Closing an energy window from both sides: 10 electrons in 8 orbitals of the singlet [N]N

The singlet H₂N₂ (SMILES [N]N, with its heavy atoms numbered from the left). It lies in the yz plane. Bond lengths in Å: N1–N2 1.19; N2–H3, N2–H4 1.06. We keep 10 electrons in 8 delocalized RHF/cc-pVDZ orbitals, named by their main parts, and freeze the other 6. Filled in the mean field: 1 = σ(N2–H3) + σ(N2–H4), 2 = σ(N2–H3) − σ(N2–H4) − py(N1), 3 = sp(N1), 4 = πx(N1–N2), 5 = py(N1). Empty: 6 = πx*(N1–N2), 7 = σ*(N2–H3) + σ*(N2–H4), 8 = σ*(N2–H3) − σ*(N2–H4).

H = Σ h_pq E_pq + ½ Σ (pq|rs)(E_pq E_rs − δ_qr E_ps), where E_pq = a_p†a_q + b_p†b_q, and a and b annihilate up and down electrons. Our bounds are for this finite model, defined by these rounded integrals, with h_pq = h_qp, (pq|rs) = (qp|rs) = (rs|pq) and all others zero. Repulsion integrals under 15 were replaced by their mean field. All energies are in millihartree.
h11 = −4906, h22 = −4657, h33 = −4409, h44 = −4670, h55 = −4155, h66 = −4380, h77 = −3457, h88 = −3741, h13 = 49, h17 = −650, h25 = 137, h28 = −634, h37 = −70, h46 = 83, h58 = −317
(11|11) = 697, (11|22) = 564, (11|33) = 267, (11|44) = 512, (11|55) = 354, (11|66) = 398, (11|77) = 578, (11|88) = 558, (22|22) = 550, (22|33) = 331, (22|44) = 496, (22|55) = 404, (22|66) = 426, (22|77) = 488, (22|88) = 538, (33|33) = 747, (33|44) = 392, (33|55) = 556, (33|66) = 593, (33|77) = 242, (33|88) = 309, (44|44) = 574, (44|55) = 421, (44|66) = 511, (44|77) = 430, (44|88) = 486, (55|55) = 543, (55|66) = 525, (55|77) = 322, (55|88) = 379, (66|66) = 630, (66|77) = 342, (66|88) = 408, (77|77) = 533, (77|88) = 506, (88|88) = 562
(12|12) = 118, (14|14) = 51, (15|15) = 33, (16|16) = 29, (17|17) = 122, (18|18) = 46, (24|24) = 20, (25|25) = 82, (27|27) = 53, (28|28) = 119, (34|34) = 21, (35|35) = 85, (36|36) = 91, (46|46) = 134, (47|47) = 20, (56|56) = 23, (57|57) = 26, (58|58) = 52, (78|78) = 111
(11|13) = 26, (11|17) = 138, (11|25) = 96, (11|28) = 97, (11|46) = −139, (11|58) = −19, (22|17) = 76, (22|25) = 44, (22|28) = 102, (22|46) = −80, (33|13) = −35, (33|17) = 26, (33|25) = −127, (33|37) = 35, (33|46) = 139, (33|58) = 114, (44|17) = 113, (44|28) = 121, (44|46) = −69, (44|58) = 39, (55|13) = −20, (55|17) = 27, (55|25) = −90, (55|28) = 22, (55|37) = 18, (55|46) = 75, (55|58) = 79, (66|13) = −22, (66|17) = 76, (66|25) = −81, (66|28) = 68, (66|37) = 23, (66|46) = 71, (66|58) = 88, (77|13) = 21, (77|17) = 74, (77|25) = 86, (77|28) = 45, (77|46) = −106, (77|58) = −37, (88|17) = 73, (88|25) = 56, (88|28) = 103, (88|46) = −94
(12|15) = 58, (12|27) = −34, (12|57) = −32, (12|78) = 97, (13|25) = 17, (13|46) = −18, (14|16) = −37, (14|47) = 27, (14|67) = −23, (15|27) = −25, (15|57) = −21, (15|78) = 54, (16|47) = −21, (16|67) = 17, (17|28) = 89, (17|46) = −55, (17|58) = 33, (18|27) = 41, (18|57) = 26, (18|78) = −24, (23|35) = −30, (25|46) = −71, (25|58) = −53, (27|57) = 35, (27|78) = −53, (28|46) = −56, (28|58) = 31, (34|36) = 42, (35|38) = 30, (46|58) = 35, (47|67) = −16, (57|78) = −45

We want a narrow window on the energy E of the lowest singlet. Is the lower bound or the trial state more at fault? The variational 2-RDM (two-electron reduced density matrix) lower bound, or bootstrap, is a semidefinite program. Its unknowns are the one- and two-body moments (expectation values), and it minimizes ⟨H⟩ under conditions that the true state meets. The moments that it finds, the minimizer, need not be those of any state. They can be taken real, and averaged over spin rotations and the changes of orbitals' signs that leave H unchanged. We start with the sum rules ⟨N⟩ = 10, ⟨E_pq N⟩ = 10⟨E_pq⟩ and ⟨S²⟩ = 0, and with ⟨O†O⟩ ≥ 0 for every O that removes two electrons (the P condition), adds two (Q) or moves one (G). At each step we try further conditions, going on to larger ones, up to a limit, if none gains much. We shortlist them by their results, and from that list keep the cheapest that gains at least half as much as the best. We then try some larger trial states, and take the smallest that would gain more than that condition did. As if full CI were out of reach, we allow at most 999 coefficients.

For orbital 1, say, α1 = a1†a1, β1 = b1†b1, α1′ = 1 − α1, n1 = E11, m1 = 2 − n1, S1 is its spin, and z1, s1 and d1 project on zero, single and double occupation. A configuration lists the number of electrons in each orbital. The upper bound comes from a cheap configuration-interaction (CI) trial state, here CI in the configurations 22222000, 22202200, 11222011, 21212101, 22022200, 20222002, 02222020 and 12212110, at −26172.701. Its main configurations, with their weights rounded down, are 22222000 96.4%, 22202200 1.2%, 22022200 0.63%, 11222011 0.44%, 20222002 0.36%, 02222020 0.31%. We start from the minimizer's likeliest configuration, and add others, now and later, in order of their gains in perturbation theory. Numbers are computed in floating point unless they are called proved. Proved bounds are rounded outwards. Unproved energies and gains can be off by 1 in their last digit, as we round them so that they add up. Working uses the printed numbers, an expectation value given without working uses the unrounded moments, and a 0 may be a small number rounded.

Step 1. P, Q and G give −26209.519, which leaves a gap of 36.818. We show a few of the moments, rounded, in units of 10⁻⁴. We mostly pick ones that differ a lot from the trial state's, or that a test below depends on.
moment | meaning | trial state | minimizer
m5 | holes in py(N1) | 0 | 477
n6 | electrons in πx*(N1–N2) | 434 | 983
z2 | orbital 2 empty | 36 | 96
m2n8 | holes in orbital 2 times electrons in orbital 8 | 216 | 450
m5n8 | holes in py(N1) times electrons in orbital 8 | 0 | 427
S2·S4 | spin correlation of orbital 2 and πx(N1–N2) | −1 | 42
E64E85 | electrons from πx(N1–N2) to πx*(N1–N2) and from py(N1) to orbital 8 | 0 | −2291
Against the trial state, the minimizer changes the terms of H that move no electrons by +50.03. Among the others, it saves most on moving two electrons from πx(N1–N2) and py(N1) to πx*(N1–N2) and orbital 8 (−16.04), then an electron from πx(N1–N2) to πx*(N1–N2) (−7.97), then two electrons from orbital 1 and py(N1) to orbitals 7 and 8 (−7.62).
With K = n6 + n7 + n8 electrons excited, ⟨K(K − 1)⟩/⟨K⟩ would be 1 for double excitations alone. It is 1.00 in the trial state and 2.06 in the minimizer, whose excitations come in larger bunches.

Erdahl's T1 condition is ⟨O†O + OO†⟩ ≥ 0 for any sum O of products of three annihilators. The three-body terms cancel. T2 is like T1, but for products of a creator followed by two annihilators. The negative eigenvalues of the whole T1 matrix, over spin orbitals, add up to −2944 in those units, with most weight on products of the orbitals 258 (10%), 168 (5%), 147 (5%) and 566 (5%). Those of T2 add up to −18392, led by 6†47 (3%), 8†47 (2%), 6†28 (2%) and 7†58 (2%).

To find the numbered tests, we scan thousands of simple inequalities at the minimizer, and pick a few that it breaks, favouring short ones with a large estimated gain.

(1) X = α2′ + α5′ − α8 takes integer values, so X(X − 1) ≥ 0.
⟨½X(X − 1)⟩ = ⟨α8 + α2′α5′ − α2′α8 − α5′α8⟩ = 190 + 46 − 127 − 151 = −42, which is impossible. The trial state gives 5.8.

(2) The spin of πx(N1–N2) can couple to orbital 2 only while that holds one electron, and S2·S4 is −¾ in a singlet and ¼ in a triplet. So S2·S4 ≤ ¼ s2.
⟨¼ s2 − S2·S4⟩ = ¼(78) − 42 = −22.5, which is impossible. The trial state gives 19. Mixing in 22.5/41.5 ≈ 54% of the trial state would repair it, so alone it can close at most that much of the gap.

Braces limit O to some orbitals. Three sets in braces give the orbitals for each of O's three factors. We can ask that a few orbitals have a positive reduced density matrix, with only the electron numbers and spins that the other orbitals can complete. Its higher moments are new unknowns, shared with any other condition on those orbitals.
A condition's cost is its number of Lagrange multipliers: one for an equation or inequality, and r(r + 1)/2 for each spin block with r rows, which makes 6304 for P, Q and G. Its least eigenvalue is that of its matrix at the current minimizer, in the moments' units, with a row for each distinct product of operators. Its gain is the rise in the bound when we add it and solve again. A density matrix has a row for each allowed state. Higher moments are chosen to make the least eigenvalue as large as possible, even where kept conditions share them.
To search for good orbitals for a type of condition, we estimate the gains of many choices, solve with up to three of the most promising, and list the best. Other candidates may just take the orbitals of a numbered test. In all we solve with 9 conditions, and list 7.
condition | cost | least eigenvalue | gain
(2) alone | 1 | – | 0.120
T1 on {2,5,8} | 37 | −41 | 0.384
(1) for every choice of orbitals | 56 | – | 0.307
(2) for every choice of orbitals | 56 | – | 0.147
density matrix of {2,5,8} | 105 | −3.9 | 1.061
T1 on {2}{1,5,7}{2,7,8} | 120 | −52 | 1.023
density matrices of {2,4,5}, {2,4,8} and {2,5,8} | 315 | −5.1 | 1.319
We keep the density matrix of {2,5,8}, and the gap falls to 35.757.

We can also lower the upper bound. The trial state has 11 coefficients, one for each spin-adapted configuration, and we try some with more.
trial state | coefficients | fall in energy
the same CI with 22211101, 12221011, 21221020 and 21221002 added | 17 | 9.992
CI with no singly occupied orbital (DOCI) | 56 | −14.049
multireference CISD (up to two electrons moved from 22222000, 22202200 or 22022200) | 301 | 20.754
CISDT (up to three electrons moved from 22222000) | 466 | 19.974
We move to the same CI with 22211101, 12221011, 21221020 and 21221002 added, at −26182.693, and the gap falls to 25.765.

Step 2.
moment | meaning | trial state | minimizer
m5 | holes in py(N1) | 79 | 450
n6 | electrons in πx*(N1–N2) | 451 | 950
m5n8 | holes in py(N1) times electrons in orbital 8 | 79 | 321
n7n8 | electrons in orbital 7 times electrons in orbital 8 | 60 | 306
E64 | an electron from πx(N1–N2) to πx*(N1–N2) | 0 | 832
⟨K(K − 1)⟩/⟨K⟩ is 2.01, against 1.00 in the trial state.

The negative eigenvalues of T1 add up to −2306, led by 168 (7%), 457 (6%), 147 (6%) and 247 (5%). Those of T2 add up to −15394, led by 6†47 (3%), 8†47 (3%), 7†68 (2%) and 4†56 (2%).

(3) X = α2′ + α3′ + α5′ − α8 takes integer values, so X(X − 1) ≥ 0.
⟨½X(X − 1)⟩ = ⟨α8 + α2′α3′ + α2′α5′ − α2′α8 + α3′α5′ − α3′α8 − α5′α8⟩ = 192 + 3 + 36 − 112 + 1 − 31 − 116 = −27, which is impossible. The trial state gives 9.2. So alone it can close at most 27/36.2 ≈ 75% of the gap.

(4) An orbital that is empty or doubly occupied acts as a spin ½ (Anderson's pseudospin), which adding a pair flips. W = ¼[(n7 − 1)(n8 − 1) + (E78² + E87²)] is a product of the pseudospins of orbitals 7 and 8. It is ¼ or −¾ if neither is singly occupied, and otherwise 0. So W ≤ ¼(1 − s8).
⟨¼(1 − s8) − W⟩ = ⟨¼ n7 + ½ d8 − ¼ n7n8 − ½ E87²⟩ = ¼(348) + ½(91) − ¼(306) − ½(136) = −12, which is impossible. The trial state gives 40. So alone it can close at most 12/52 ≈ 23% of the gap.

We solve with 10 conditions, and list 7.
condition | cost | least eigenvalue | gain
(4) alone | 1 | – | 0.068
(3) alone | 1 | – | 0.211
density matrix of {2,7,8} | 105 | −3.0 | 0.415
T1 on {1,2,5,7} | 220 | −23 | 0.184
density matrices of {2,4,5}, {2,4,8} and {2,5,8} | 315 | −3.6 | 0.258
T1 on {1,7}{4,6}{2,5,8} | 378 | −82 | 2.266
density matrix of {2,3,5,8} | 902 | −0.56 | 0.397
We keep T1 on {1,7}{4,6}{2,5,8}, and the gap falls to 23.499.

trial state | coefficients | fall in energy
the same CI with 20222020, 22220002, 22212100, 22220020, 02222002, 22220200, 22221001 and 11202211 added | 26 | 8.526
CI with a fixed number of electrons in each group of orbitals (2 in {1,7}, 2 in {2,8}, 2 in {3}, 2 in {4,6}, 2 in {5}) | 37 | −13.528
CISD (up to two electrons moved from 22222000) | 136 | 8.825
CISDTQ (up to four electrons moved from 22222000) | 901 | 12.287
We move to the same CI with 20222020, 22220002, 22212100, 22220020, 02222002, 22220200, 22221001 and 11202211 added, at −26191.219, and the gap falls to 14.973.

Step 3.
moment | meaning | trial state | minimizer
n6 | electrons in πx*(N1–N2) | 556 | 864
m1m3 | holes in orbital 1 times holes in sp(N1) | 0 | 156
m5n8 | holes in py(N1) times electrons in orbital 8 | 152 | 345
n6n7 | electrons in πx*(N1–N2) times electrons in orbital 7 | 27 | 405
E61E74 | electrons from orbital 1 to πx*(N1–N2) and from πx(N1–N2) to orbital 7 | 157 | 794
Against the trial state, the minimizer changes the terms of H that move no electrons by +24.76. Among the others, it saves most on moving two electrons from orbital 1 and πx(N1–N2) to πx*(N1–N2) and orbital 7 (−4.28), then a pair from orbital 2 to orbital 8 (−4.05), then an electron from πx(N1–N2) to πx*(N1–N2) (−3.35).
⟨K(K − 1)⟩/⟨K⟩ is 2.02, against 0.97 in the trial state.

The negative eigenvalues of T1 add up to −1228, led by 466 (10%), 258 (6%), 566 (6%) and 177 (6%). Those of T2 add up to −12747, led by 3†17 (2%), 6†28 (2%), 3†16 (1%) and 6†58 (1%).

(5) This tests the amplitude for moving a pair from orbital 1 to sp(N1) with the T2 operators u = b3†a1a7, v = b1†a3a7 and w = b3†a2a8, writing (u,v) for ⟨u†v + vu†⟩.
(u,u) = ⟨α1β3′α7 + α1′β3α7′⟩ = ⟨α1′ − α1′β3′ − α1′α7 + β3′α7⟩ = 109 − 38 − 95 + 17 = −7, which is already impossible
(v,v) = ⟨β1′α3α7 + β1α3′α7′⟩ = ⟨α3′ − β1′α3′ + β1′α7 − α3′α7⟩ = 71 − 38 + 88 − 22 = 99
(w,w) = ⟨α2β3′α8 + α2′β3α8′⟩ = ⟨α2′ − α2′β3′ − α2′α8 + β3′α8⟩ = 132 − 13 − 114 + 41 = 46
(u,v) = ⟨−a3†b3†b1a1⟩ = −32
(u,w) = ⟨a2†a8†a7a1⟩ = −14
(v,w) = 0
For O = 3u + v + w, (O,O) = 9(−7) + 99 + 46 + 6(−32) + 6(−14) + 2(0) = −194, which is impossible. The trial state gives 156. So alone it can close at most 194/350 ≈ 55% of the gap.

(6) This tests the amplitude for moving two electrons from orbitals 1 and 7 to py(N1) and orbital 8 with the T1 operators u = a2a5a8 and v = a1a2a7.
(u,u) = ⟨α2α5α8 + α2′α5′α8′⟩ = ⟨α8 + α2′α5′ − α2′α8 − α5′α8⟩ = 193 + 39 − 114 − 118 = 0
(v,v) = ⟨α1α2α7 + α1′α2′α7′⟩ = ⟨α7 + α1′α2′ − α1′α7 − α2′α7⟩ = 172 + 11 − 95 − 56 = 32
(u,v) = ⟨−a5†a8†a7a1⟩ = 27
For O = 2u − v, (O,O) = 4(0) + 32 − 4(27) = −76, which is impossible. The trial state gives 12.6.

Doublet or quartet limits O to that spin.
We solve with 11 conditions, and list 8.
condition | cost | least eigenvalue | gain
(5) alone | 1 | – | 0.099
(6) with any coefficients | 3 | −15 | 0.464
density matrix of {2,7,8} | 105 | −1.9 | 0.189
density matrix of {1,3,6} | 105 | −3.2 | 0.293
T1 on {1,2,5,7} | 220 | −26 | 0.232
T2 on {1,3}†{7,8}{1,2,3} | 378 | −21 | 0.138
T1 on {7,8}{1,2,5,7,8}{1,3,5,7,8} | 1217 | −38 | 1.867
quartet T2 on {1,2,5,7,8} | 1275 | −41 | 1.783
We keep T1 on {7,8}{1,2,5,7,8}{1,3,5,7,8}, and the gap falls to 13.106.

trial state | coefficients | fall in energy
CISD (up to two electrons moved from 22222000) | 136 | 0.299
multireference CISD (up to two electrons moved from 22222000 or 22202200) | 228 | 1.737
CISDT (up to three electrons moved from 22222000) | 466 | 1.456
CI with at most two singly occupied orbitals | 476 | −27.491
The condition gained more, so the trial state stays.

Step 4.
moment | meaning | trial state | minimizer
n6 | electrons in πx*(N1–N2) | 556 | 833
z3 | sp(N1) empty | 50 | 69
n6n7 | electrons in πx*(N1–N2) times electrons in orbital 7 | 27 | 398
S3·S7 | spin correlation of sp(N1) and orbital 7 | 0 | −10
E64 | an electron from πx(N1–N2) to πx*(N1–N2) | 705 | 828
⟨K(K − 1)⟩/⟨K⟩ is 1.97, against 0.97 in the trial state.

The negative eigenvalues of T1 add up to −879, led by 466 (13%), 166 (7%), 566 (7%) and 177 (5%). Those of T2 add up to −11113, led by 3†16 (2%), 3†17 (2%), 6†28 (1%) and 4†18 (1%).

(7) The spin of sp(N1) can't pair fully with orbitals 2 and 7 at once. They have spin j ≤ 1, and its product with a spin ½ is at least −(j + 1)/2. So S3·(S2 + S7) ≥ −s3.
⟨s3 + S2·S3 + S3·S7⟩ = 6 + (−9) + (−10) = −13, which is impossible. The trial state gives 0.

Three-positivity is ⟨O†O⟩ ≥ 0 for every O with terms of degree one and three, with the three-body moments as new unknowns.
We solve with 11 conditions, and list 7.
condition | cost | least eigenvalue | gain
density matrix of {2,3,7} | 105 | −0.46 | 0.042
(7) for every choice of orbitals | 168 | – | 0.039
T1 on {3,4,5,6} | 220 | −24 | 0.122
T1 on {1,8}{2,5,8}{1,2,5,7} | 480 | −8.6 | 0.216
density matrix of {1,4,6,7} | 902 | −1.0 | 1.183
three-positivity on {1,3,6} | 1094 | −59 | 0.269
quartet T2 on {1,2,5,7,8} | 1275 | −18 | 0.841
We keep the density matrix of {1,4,6,7}, and the gap falls to 11.923.

trial state | coefficients | fall in energy
the same CI with 20202202 and 02222200 added | 28 | 0.546
the same CI with 20202202, 02222200, 02202220 and 22210102 added | 30 | 0.965
the same CI with 20202202, 02222200, 02202220, 22210102, 22202020, 00222022, 10212112 and 21222001 added | 35 | 1.646
CISDTQ (up to four electrons moved from 22222000) | 901 | 3.761
We move to the same CI with 20202202, 02222200, 02202220, 22210102, 22202020, 00222022, 10212112 and 21222001 added, at −26192.865, and the gap falls to 10.277.

Step 5.
moment | meaning | trial state | minimizer
m5 | holes in py(N1) | 196 | 382
n6 | electrons in πx*(N1–N2) | 579 | 828
z3 | sp(N1) empty | 50 | 67
S3·S7 | spin correlation of sp(N1) and orbital 7 | 0 | −12
E64 | an electron from πx(N1–N2) to πx*(N1–N2) | 776 | 808
Against the trial state, the minimizer changes the terms of H that move no electrons by +19.32. Among the others, it saves most on moving an electron from πx(N1–N2) to πx*(N1–N2) (−3.26), then a pair from orbital 2 to orbital 8 (−2.73), then two electrons from orbital 1 and πx(N1–N2) to πx*(N1–N2) and orbital 7 (−2.47).
⟨K(K − 1)⟩/⟨K⟩ is 1.70, against 0.98 in the trial state.

The negative eigenvalues of T1 add up to −700, led by 466 (8%), 566 (6%), 278 (6%) and 288 (4%). Those of T2 add up to −7326, led by 6†28 (2%), 5†28 (2%), 1†36 (2%) and 8†67 (2%).

(8) W = 3 S3·S7 + S2·S3 vanishes unless sp(N1) has an unpaired electron. If only orbital 7 has one too, W ≥ −9/4, and if only 2 has, W ≥ −¾. If both have, W is 1 in the quartet and −1 ± ½√7 in the doublets. So, rounding down, W ≥ −(19/8) s3.
⟨(19/8) s3 + 3 S3·S7 + S2·S3⟩ = (19/8)(6) + 3(−12) + (−7) = −28.75, which is impossible. The trial state gives 0.

We solve with 10 conditions, and list 7.
condition | cost | least eigenvalue | gain
density matrix of {2,3,7} | 105 | −0.45 | 0.039
density matrices of {1,3,6}, {1,3,7} and {3,6,7} | 315 | −2.8 | 0.457
(8) for every choice of orbitals | 336 | – | 0.031
quartet T2 on {2,5,8}†{1,5,7,8}{2,5,7,8} | 465 | −14 | 0.229
T1 on {1,2,5,7,8} | 875 | −11 | 0.407
density matrix of {2,5,7,8} | 902 | −0.81 | 1.067
quartet T2 on {1,2,5,7,8} | 1275 | −18 | 0.782
We keep the density matrix of {2,5,7,8}, and the gap falls to 9.210.

trial state | coefficients | fall in energy
the same CI with 21022201, 01212121, 21202201 and 11022211 added | 41 | 0.427
multireference CISD (up to two electrons moved from 22222000 or 22202200) | 228 | 0.091
multireference CISD (up to two electrons moved from 22222000, 22202200 or 22211101) | 463 | 0.754
CISDTQ (up to four electrons moved from 22222000) | 901 | 2.115
We move to CISDTQ (up to four electrons moved from 22222000), at −26194.980, and the gap falls to 7.095.

Step 6.
moment | meaning | trial state | minimizer
z3 | sp(N1) empty | 57 | 68
n6n7 | electrons in πx*(N1–N2) times electrons in orbital 7 | 44 | 264
n6n8 | electrons in πx*(N1–N2) times electrons in orbital 8 | 120 | 376
S3·S7 | spin correlation of sp(N1) and orbital 7 | 0 | −11
E64E85 | electrons from πx(N1–N2) to πx*(N1–N2) and from py(N1) to orbital 8 | −1508 | −1862
⟨K(K − 1)⟩/⟨K⟩ is 1.69, against 1.02 in the trial state.

The negative eigenvalues of T1 add up to −631, led by 466 (10%), 566 (6%), 178 (5%) and 177 (5%). Those of T2 add up to −6829, led by 6†28 (2%), 4†38 (1%), 4†58 (1%) and 5†18 (1%).

(9) The spin of sp(N1) can't pair fully with orbitals 2, 7 and 8 at once. They have spin j ≤ 3/2. So S3·(S2 + S7 + S8) ≥ −(5/4) s3.
⟨(5/4) s3 + S2·S3 + S3·S7 + S3·S8⟩ = (5/4)(7) + (−9) + (−11) + 4 = −7.25, which is impossible. The trial state gives 0.3.

T2′ extends T2 by letting each of its two squares add its own single annihilators, on any of the same orbitals, to O.
We solve with 17 conditions, and list 9. From a long list like this one we also drop some at random, but never the best of all.
condition | cost | least eigenvalue | gain
density matrix of {1,3,7} | 105 | −1.3 | 0.121
density matrices of {1,3,4}, {1,3,6}, {1,3,7} and {3,4,7} | 420 | −1.4 | 0.289
density matrix of {2,3,7,8} | 902 | −0.22 | 0.122
three-positivity on {1,3,7} | 1094 | −6.4 | 0.085
quartet T2 on {1,2,5,7,8} | 1275 | −13 | 0.389
quartet T2 on {1,4,6,8}†{1,4,5,7,8}{2,4,5,7,8} | 1830 | −18 | 0.416
T2′ on {1,3,4,7} | 2928 | −21 | 0.191
T2′ on {1,2,3,5}†{1,7,8}{1,2,3,5} | 6450 | −22 | 0.523
T1 on {1,2,4,5,6,7,8} | 6958 | −27 | 1.413
We keep T1 on {1,2,4,5,6,7,8}, and the gap falls to 5.682.

trial state | coefficients | fall in energy
the same CI with 01202221, 00202222 and 10202212 added | 904 | 0.024
the same CI with 01202221, 00202222, 10202212, 02210122, 00212122, 10022212, 12200212 and 20210122 added | 909 | 0.036
The condition gained more, so the trial state stays.

We stop here, at our limit of six steps.

These six additions cost 10462. Leaving out each addition in turn would lose 0.000, 0.000, 0.000, 0.873, 0.961 and 1.413. So T1 on {7,8}{1,2,5,7,8}{1,3,5,7,8}, for one, could now be dropped. For comparison, with the last trial state, P, Q and G would leave 6.684 with all of T1 at a cost of 15792, or 0.527 with all of T2′ at a cost of 164856.

For the conditions that we kept, the Lagrange multipliers write H as a constant plus terms with nonnegative expectation values (a sum-of-squares certificate, too long to print). Rounding them and the trial state, checking in exact arithmetic and rounding the result outwards proves −26200.662 ≤ E ≤ −26194.980.
Evaluating the certificate in the trial state shows where the remaining gap is, rounded so as to add up: 0.125 in P, 0.927 in Q, 2.190 in G, 0.003 in the density matrix of {2,5,8}, 0.225 in T1 on {1,7}{4,6}{2,5,8}, 0.004 in T1 on {7,8}{1,2,5,7,8}{1,3,5,7,8}, 0.694 in the density matrix of {1,4,6,7}, 0.246 in the density matrix of {2,5,7,8} and 1.268 in T1 on {1,2,4,5,6,7,8}. Full CI, which is affordable here, gives −26195.032, so 0.052 of the gap is the trial state's own error.